A correlation in the three-state Potts model with couplings of both signs on the bilayer Lieb lattice with two types of bond

The infinite bilayer Lieb lattice has sites A to F in each cell (x,y). With a bare letter meaning cell 0, the bonds of type 1 are the translates of A–C, A–C(−1,0), A–E, A–E(0,−1), B–D, B–D(−1,0), B–F, B–F(0,−1), C–D and E–F; those of type 2 are the translates of A–B. Each site has one of the colours a, b, c, and δᵢⱼ is 1 for equal colours and 0 otherwise. The Boltzmann weight has a factor (1/3)^δᵢⱼ for each bond of type 1 and 10^δᵢⱼ for each bond of type 2. Bound ⟨δᵢⱼ⟩ on sites A and E, averaged over the lattice's symmetries, in any periodic Gibbs state.

Bounds are rounded outwards (lower ones down, upper ones up), and the gaps between them come from the printed numbers.

Averaging over lattice symmetries and permuting the colours keeps a state Gibbs. In a Gibbs state any finite set of free sites has Boltzmann probabilities given its boundary (the Dobrushin–Lanford–Ruelle equations), but the boundary's distribution is unknown. So any quantity's average lies between its least and greatest conditional mean, and terms that average to zero by symmetry may be added to it first. The tables give these conditional means, with one boundary state for each distinct row of means, and in each ⟨X⟩ is the wanted average.

Let site 0 = C be free, with the boundary 1 = A, 2 = A(1,0), 3 = D. Take X = (δ₀₁ + δ₀₂)/2.
boundary | odds a:b:c | X
aaa | 1:27:27 | 1/55
aab | 1:3:9 | 1/13
aba | 1:3:9 | 2/13
abc | 1:1:1 | 1/3
X is least at aaa, so ⟨X⟩ ≥ 1/55. X is greatest at abc, so ⟨X⟩ ≤ 1/3.

Let sites 0 = C and 1 = D be free, with the boundary 2 = A, 3 = A(1,0), 4 = B, 5 = B(1,0). Take X = (δ₀₂ + δ₀₃ + δ₁₄ + δ₁₅)/4.
boundary | X
aaaa | 55/757
aaab | 30/211
aabb | 13/295
aabc | 8/81
abab | 13/53
abac | 11/61
X is least at aabb, so ⟨X⟩ ≥ 13/295. X is greatest at abab, so ⟨X⟩ ≤ 13/53.

Let sites 0 = C(−1,0) and 1 = A be free, with the boundary 2 = A(−1,0), 3 = D(−1,0), 4 = C, 5 = E, 6 = E(0,−1), 7 = B. Take X = δ₀₁, Y = δ₀₇ and V = δ₂₃. By symmetry ⟨Y⟩ = ⟨V⟩.
boundary | X | Y | V | X − (1/19)(Y − V) | X − (1/12)(Y − V)
aaaaaa | 31/166 | 43/664 | 1 | 0.236 | 0.265
aaaaab | 0.2298 | 0.2738 | 1 | 0.268 | 0.2903
aaaaba | 59/509 | 23/509 | 1 | 0.166 | 0.195
aaaabb | 44/197 | 135/394 | 1 | 0.258 | 0.278
aaaabc | 0.2276 | 0.2493 | 1 | 0.267 | 0.290
aaabba | 1/17 | 1/34 | 1 | 0.110 | 0.140
aaabbb | 29/151 | 69/151 | 1 | 0.221 | 0.237
aaabbc | 137/619 | 153/619 | 1 | 0.261 | 0.284
aaabca | 7/157 | 4/157 | 1 | 0.096 | 0.126
aaabcb | 25/121 | 36/121 | 1 | 0.244 | 0.265
aabbba | 87/2657 | 59/2657 | 1 | 0.084 | 0.114
aabbbb | 15/122 | 129/244 | 1 | 0.148 | 0.162
aabbbc | 0.2046 | 0.2643 | 1 | 0.243 | 0.266
aabbca | 21/851 | 17/851 | 1 | 0.076 | 0.106
aabbcb | 21/167 | 69/167 | 1 | 0.157 | 0.175
aabbcc | 12/71 | 45/142 | 1 | 0.205 | 0.226
abaaaa | 59/362 | 43/181 | 0 | 0.150 | 0.143
abaaab | 0.0935 | 0.0940 | 0 | 0.089 | 0.086
abaaac | 0.300 | 0.380 | 0 | 0.280 | 0.268
abaaba | 4/25 | 23/125 | 0 | 0.150 | 0.145
abaabb | 29/242 | 15/121 | 0 | 0.113 | 0.110
abaabc | 137/431 | 153/431 | 0 | 0.299 | 0.288
abaaca | 14/137 | 23/137 | 0 | 0.093 | 0.088
abaacb | 10/121 | 51/605 | 0 | 0.078 | 0.076
abaacc | 1/4 | 9/20 | 0 | 0.226 | 0.213
ababca | 7/76 | 2/19 | 0 | 0.087 | 0.083
ababcc | 8/29 | 12/29 | 0 | 0.254 | 0.241
abacca | 7/86 | 5/43 | 0 | 0.075 | 0.072
abaccb | 16/203 | 17/203 | 0 | 0.074 | 0.072
abaccc | 7/41 | 23/41 | 0 | 0.141 | 0.124
abccca | 10/129 | 59/645 | 0 | 0.073 | 0.070
abcccc | 7/66 | 43/66 | 0 | 15/209 | 0.052
X − (1/19)(Y − V) is least at abcccc, so ⟨X⟩ ≥ 15/209. X − (1/12)(Y − V) is greatest at aaaaab, so ⟨X⟩ ≤ 0.2903.

Using every such identity gives a linear program for the boundary states' probabilities. Each row below adds one set of free sites, which replaces any that it contains. Gaps are relative to |⟨δᵢⱼ⟩ − 1/3|, the distance from random states, which is 0.172 at the Monte Carlo estimate ⟨δᵢⱼ⟩ ≈ 0.161.
region added | unknowns | ⟨δᵢⱼ⟩ ≥ | ⟨δᵢⱼ⟩ ≤ | gap | time
each single site | 17 | 0.038 | 0.256 | 127% | 0.01 s
C, D | 21 | 0.064 | 0.246 | 106% | 0.01 s
C(−1,0), A | 90 | 0.085 | 0.211 | 73% | 0.03 s
A, B | 206 | 0.085 | 0.209 | 72% | 0.06 s
C(−1,0), D(−1,0), A | 198 | 0.098 | 0.209 | 65% | 0.08 s
C(−1,0), A, C | 338 | 0.111 | 0.199 | 51% | 0.3 s
C(−1,0), D(−1,0), A, C | 360 | 0.113 | 0.198 | 49% | 0.5 s
C(−1,0), D(−1,0), A, C, D | 256 | 0.113 | 0.198 | 49% | 0.5 s

In row 3, the range is [0.024, 0.318] from one region and its own symmetries alone, the same with identities between single sites and [0.084, 0.222] with those between pairs. The largest shifts, in total variation, that each neighbour alone can cause in a site's distribution sum to as much as 4×75/184 + 729/892 ≈ 2.45, so Dobrushin's criterion does not apply. With the weight (1/3)^(δᵢⱼ) changed to w^(δᵢⱼ), row 3 gives [0.016, 0.160] at w = 1/8, [0.038, 0.180] at w = 1/5, [0.147, 0.250] at w = 1/2 and [0.208, 0.282] at w = 2/3.